Contact forces on a line: energy bounds for AAAABC with masses 3 : 1 : 1

Particles on a continuous line, at zero total momentum, have H = Σpᵢ²/2mᵢ − Σgᵢⱼ δ(xᵢ − xⱼ), with ħ = 1, masses m_A = 3, m_B = 1 and m_C = 1, and couplings g_AA = 2, g_AB = 3, g_AC = 2 and g_BC = 3. Like particles are bosons. Bound the bottom E of the spectrum of AAAABC, and test its stability.

Bounds given as decimals are rounded outwards (lower ones down, upper ones up), and decimal values of ε down. Percentages come from the printed numbers.

Pairs. If the kinetic energy is shared out as Σaᵢⱼpᵢⱼ², with pᵢⱼ conjugate to xᵢ − xⱼ, each attractive pair contributes at least −g²/4a. With μ the reduced mass, the naive a = 1/(10μ) drops the pairs' overall motion, and Hall and Post's a = (mᵢ + mⱼ)/(2μΣm) does not. Their optimized version also mixes spectators' momenta into each pᵢⱼ (particles are numbered alphabetically). Percentages are gaps to the best upper bound, relative to its size.
The attractive pairs AA, AB, AC and BC get a = (1/15, 2/15, 2/15, 1/5) and E ≥ 6 × (−15) + 4 × (−135/8) + 4 × (−15/2) − 45/4 = −795/4 (114%), or a = (1/7, 4/21, 4/21, 1/7) and E ≥ 6 × (−7) + 4 × (−189/16) + 4 × (−21/4) − 63/4 = −126 (36%). With p₁₂ = (p₁ − p₂)/2, p₁₅ = (p₁ − p₅)/2 + (11/74)(p₂ + p₃ + p₄) + (5/37)p₆, p₁₆ = (p₁ − p₆)/2 + (11/48)(p₂ + p₃ + p₄) + (7/32)p₅ and p₅₆ = (p₅ − p₆)/2 + (11/116)(p₁ + p₂ + p₃ + p₄), the shares can be a = (0.12625, 0.22630, 0.17013, 0.28327), rounded down, and E ≥ −118.75 (28%).

Orderings. Cut space into the orderings of the particles, and split each contact's g into shares y and y′ for the two orderings that meet there. In one ordering, give the particles numbers u that step up by y from left to right. Completing the squares |∂ᵢΨ + 2mᵢuᵢΨ|², with Σmu shifted to 0, absorbs those shares and leaves the energy ε = −2[Σmu² − (Σmu)²/Σm], so E ≥ min ε. One choice is y = g/2. Another is Barta's, 2mᵢuᵢ = −∂ᵢ ln ψ for ψ = exp(−Σκᵢⱼ|xᵢ − xⱼ|) with κ = μg, and then ε is ψ's local energy. Mirror images are counted together.
Here κ = 3 (AA), 9/4 (AB), 3/2 (AC) and 3/2 (BC).
ordering | ε for y = g/2 | 2mu from ψ | its ε
AAAABC | −2253/28 | −51/4, −27/4, −3/4, 21/4, 15/2, 15/2 | −765/8
AAAACB | −1917/28 | −51/4, −27/4, −3/4, 21/4, 9/2, 21/2 | −837/8
AAABAC | −3253/28 | −51/4, −27/4, −3/4, 3, 39/4, 15/2 | −333/4
AAABCA | −3933/28 | −51/4, −27/4, −3/4, 3, 9/2, 51/4 | −153/2
AAACAB | −2245/28 | −51/4, −27/4, −3/4, 3/2, 33/4, 21/2 | −819/8
AAACBA | −3765/28 | −51/4, −27/4, −3/4, 3/2, 6, 51/4 | −81
AABAAC | −499/4 | −51/4, −27/4, −3/2, 15/4, 39/4, 15/2 | −657/8
AABACA | −4093/28 | −51/4, −27/4, −3/2, 15/4, 9/2, 51/4 | −603/8
AABCAA | −4437/28 | −51/4, −27/4, −3/2, 3/2, 27/4, 51/4 | −573/8
AACAAB | −331/4 | −51/4, −27/4, −3/2, 9/4, 33/4, 21/2 | −825/8
AACABA | −3757/28 | −51/4, −27/4, −3/2, 9/4, 6, 51/4 | −327/4
ABAAAC | −2973/28 | −51/4, −6, −9/4, 15/4, 39/4, 15/2 | −369/4
ABAACA | −499/4 | −51/4, −6, −9/4, 15/4, 9/2, 51/4 | −171/2
ACAAAB | −2133/28 | −51/4, −9/2, −15/4, 9/4, 33/4, 21/2 | −855/8
BAAAAC | −1693/28 | −21/2, −33/4, −9/4, 15/4, 39/4, 15/2 | −909/8
Halving is limited by AABCAA, where u = (0, 1, 5/2, 4, 5, 6) and E ≥ −2[833/4 − (85/2)²/14] = −4437/28 (70%). Barta's choice is limited by BAAAAC, and gives E ≥ −909/8 (22%).

Best shares. Maximizing min ε, with y + y′ ≥ g at each contact, is a convex problem, whose solution is rounded here. The last column compares its multipliers with the orderings' probabilities in the best one-term trial state, each rounded so that they add up to 1.
ordering | y | ε | probability
AAAABC | 1, 1, 1, 2.568, 0.446 | −93.33 | 0.103 / 0.104
AAAACB | 1, 1, 1, 1.294, 2.554 | −93.35 | 0.085 / 0.081
AAABAC | 1, 1, 1.685, 0.432, 1.888 | −93.33 | 0.080 / 0.081
AAABCA | 1, 1, 1.688, 0.955, 0.112 | −93.37 | 0.041 / 0.045
AAACAB | 1, 1, 0.948, 0.706, 3.117 | −93.34 | 0.064 / 0.060
AAACBA | 1, 1, 0.854, 2.045, −0.117 | −93.34 | 0.039 / 0.043
AABAAC | 1, 0.8, 1.315, 1, 1.874 | −93.34 | 0.077 / 0.081
AABACA | 1, 0.794, 1.312, 1.527, 0.126 | −93.36 | 0.039 / 0.045
AABCAA | 1, 0.791, 1.5, 0.473, 1 | −93.35 | 0.033 / 0.041
AACAAB | 1, 0.586, 1.052, 1, 3.111 | −93.33 | 0.061 / 0.059
AACABA | 1, 0.514, 1.146, 2.209, −0.111 | −93.30 | 0.038 / 0.043
ABAAAC | −0.085, 2.2, 1, 1, 1.838 | −93.35 | 0.086 / 0.085
ABAACA | −0.1, 2.206, 1, 1.486, 0.162 | −93.34 | 0.044 / 0.048
ACAAAB | 0.219, 1.414, 1, 1, 3.1 | −93.36 | 0.071 / 0.066
BAAAAC | 3.085, 1, 1, 1, 1.781 | −93.34 | 0.139 / 0.118
So E ≥ −93.37, and with six decimals in y, E ≥ −93.34 (0.40%, 0.1 s).

Upper bounds. The state exp(−Σ c × gap between neighbours) is continuous if each rate c depends only on the two groups that the gap separates, and an ordering then has weight Π1/c, as does its mirror image.
Barta's ψ has c = 51/4 (A|AAABC), 21/2 (B|AAAAC), 15/2 (C|AAAAB), 39/2 (AA|AABC), 75/4 (AB|AAAC), 69/4 (AC|AAAB), 15 (BC|AAAA), 81/4 (AAA|ABC) and 21 (AAB|AAC), and the weighted mean of its ε gives E ≤ −92.30. Rates (13, 9.4, 7.3, 20, 19, 18, 14, 21, 21) give −92.54, and a sum of six such terms gives −92.97 (11 s).

Result. The same method bounds the fragments, whose energies are the break-up thresholds. For the whole cluster, −93.34 ≤ E ≤ −92.97. The thresholds obey E(AAAAB) ≥ −64.44, E(AAABC) ≥ −52.06, E(AAAAC) ≥ −47.33 and E(AAAB) + E(AC) ≥ −34.14, and the rest are no lower than the last, so AAAABC is stable by at least 28.